Zero-point energy of ²⁸Si³¹P⁺ from local energies

The ³Π state of ²⁸Si³¹P⁺, not rotating and with electron spin ignored, is modelled in cm⁻¹ on the whole line by

H = −3.314 d²/dx² + V, V = 23420y² + 400y³ + 500y⁴, y = 1 − e⁻ˣ < 1.

Here x = 1.7(r − 2.098) for a bond length r in Å, and the reduced mass 14.7 u gives the kinetic coefficient K = 3.314. V was fitted to CCSD(T)/def2-TZVPP energies from 1.86 to 2.44 Å (rms error 10 cm⁻¹ about its unrounded minimum) and made to keep a single well outside that range; the rounded numbers define H.

Enclose the lowest eigenvalue E₀, and test the spectroscopic formulas for ²⁸Si³¹P⁺ against it. All claims are about this model, not about experiment.

Bounds, including any figure marked "at least", are rounded outwards (lower ones down, upper ones up). Slacks and percentages come from the printed numbers.

Expanding, V = 23420(x² − 0.9829x³ + 0.5791x⁴ + …). Perturbation theory then gives levels Y₀₀ + ωₑ(v + ½) − ωₑxₑ(v + ½)², with ωₑ = 2√(3.314·23420) = 557.185355, ωₑxₑ = 3.124784 and Dunham's constant Y₀₀ = 0.019245.

A Morse curve D(y − η)² has levels (2v + 1)√(KD)(1 − η) − K(v + ½)². With D = 23348 and η = −7×10⁻⁵, V minus that curve is about −0.0001144 − 3.269y + 72y² + 400y³ + 500y⁴, which is at least −0.034 (lowest at y = 0.019). So

E₀ ≥ √(3.314·23348)·1.00007 − 3.314/4 − 0.034 ≥ 277.32.

For A = d/dx + W(y), H = K A†A + U with U = V − KW² + K(1 − y)dW/dy, so E₀ ≥ min U. A linear W repeats the Morse comparison. A term wy² in W would cancel the 400y³ at w ≈ 0.718, and keeps U bounded below for |w| < √(500/3.314) = 12.3. Take

W = −0.49146 + 84.072y + 0.72y²,
U ≈ 277.8142 + 0.01342y − 6.114y² − 1.205y³ + 498.3y⁴.

U has minima 277.7949 at y = −0.078 and 277.7959 at y = 0.079, so E₀ ≥ 277.794. That removes 93% of the Morse bound's slack. It is still 0.037 under the best upper bound below, 277.8305161. In an uncertified grid solution the discarded K⟨A†A⟩ accounts for 1.2×10⁻⁵ cm⁻¹, and the rest is the mean of U above the bound.

From above, take φ = exp(−83.61x − 84.1e⁻ˣ). Integrating by parts, 168.2⟨yⁿ⁺¹⟩ = (0.98 − n)⟨yⁿ⟩ + n⟨yⁿ⁻¹⟩, so ⟨y⟩ = 0.005826, ⟨y²⟩ = 0.00594461042, ⟨y³⟩ = 3.3230×10⁻⁵ and ⟨y⁴⟩ = 0.00010563. The kinetic energy is 3.314·83.61/2, and

E₀ ≤ ⟨H⟩ ≈ 138.541770 + 139.222776 + 0.013292 + 0.052814, at most 277.83066.

The local energy Hφ/φ ≈ 277.912 − 5.574y − 19.29y² + 400y³ + 500y⁴ has variance σ² = 0.20290. Also V ≥ 23360(y + 0.0002)² − 1, which puts E₁ above 826.4. Temple's inequality, E₀ ≥ ⟨H⟩ − σ²/(E₁ − ⟨H⟩), then lowers ⟨H⟩ by 0.20290/(826.4 − 277.83066) ≈ 0.000370, to E₀ ≥ 277.83028.

Now multiply φ by a polynomial F(y). Any positive ψ gives Barta's bound E₀ ≥ min Hψ/ψ, which is the factorization with W = −ψ′/ψ; a linear program chooses F for it. Temple's bound uses the F of lowest energy (Ritz's). Each slack is the distance below 277.8305161, relative to the anharmonic shift |E₀ − ωₑ/2| = 0.762.

degree ≤ | Barta | slack | Temple | slack | Ritz (upper) | time
0 | 252.49 | 3330% | 277.83028 | 0.031% | 277.83066 | 300 ms
2 | 277.47 | 47% | 277.83030 | 0.028% | 277.83063 | 400 ms
4 | 277.769 | 8.1% | 277.8305150 | 0.00014% | 277.8305163 | 500 ms
6 | 277.82952 | 0.13% | 277.8305160 | 1.3×10⁻⁵% | 277.8305161 | 800 ms
8 | 277.830471 | 0.0059% | 277.8305160 | 1.3×10⁻⁵% | 277.8305161 | 1.1 s

Barta's certificate for degree ≤ 6 is F = 1 + 0.0015922y + 0.012412y² − 0.22756y³ − 0.3965y⁴ − 0.3046y⁵. Its local energy dips to 277.829533 at y = −0.150, 277.829528 at y = −0.009 and 277.829527 at y = 0.121, while φ has an rms width of 0.077 in y. Sturm's theorem shows that neither F nor (H − 277.82952)(Fφ)/φ has a root with y ≤ 1.

Barta's bound passes Temple's for φ alone at degree 8. For ²⁸Si³¹P⁺ the best enclosure is 277.8305160 ≤ E₀ ≤ 277.8305161 cm⁻¹. Hence ωₑ/2 = 278.593 is too high by at least 0.76, ωₑ/2 − ωₑxₑ/4 = 277.8115 is too low by at least 0.019 and ωₑ/2 − ωₑxₑ/4 + Y₀₀ = 277.830727 is too high by at least 0.00021.

Gaps and ratios use the printed bounds unless stated. Intermediate decimals and uncertified values are each rounded from full precision. The final lower bound is the table's at degree 6, and the worked certificates are lower rungs.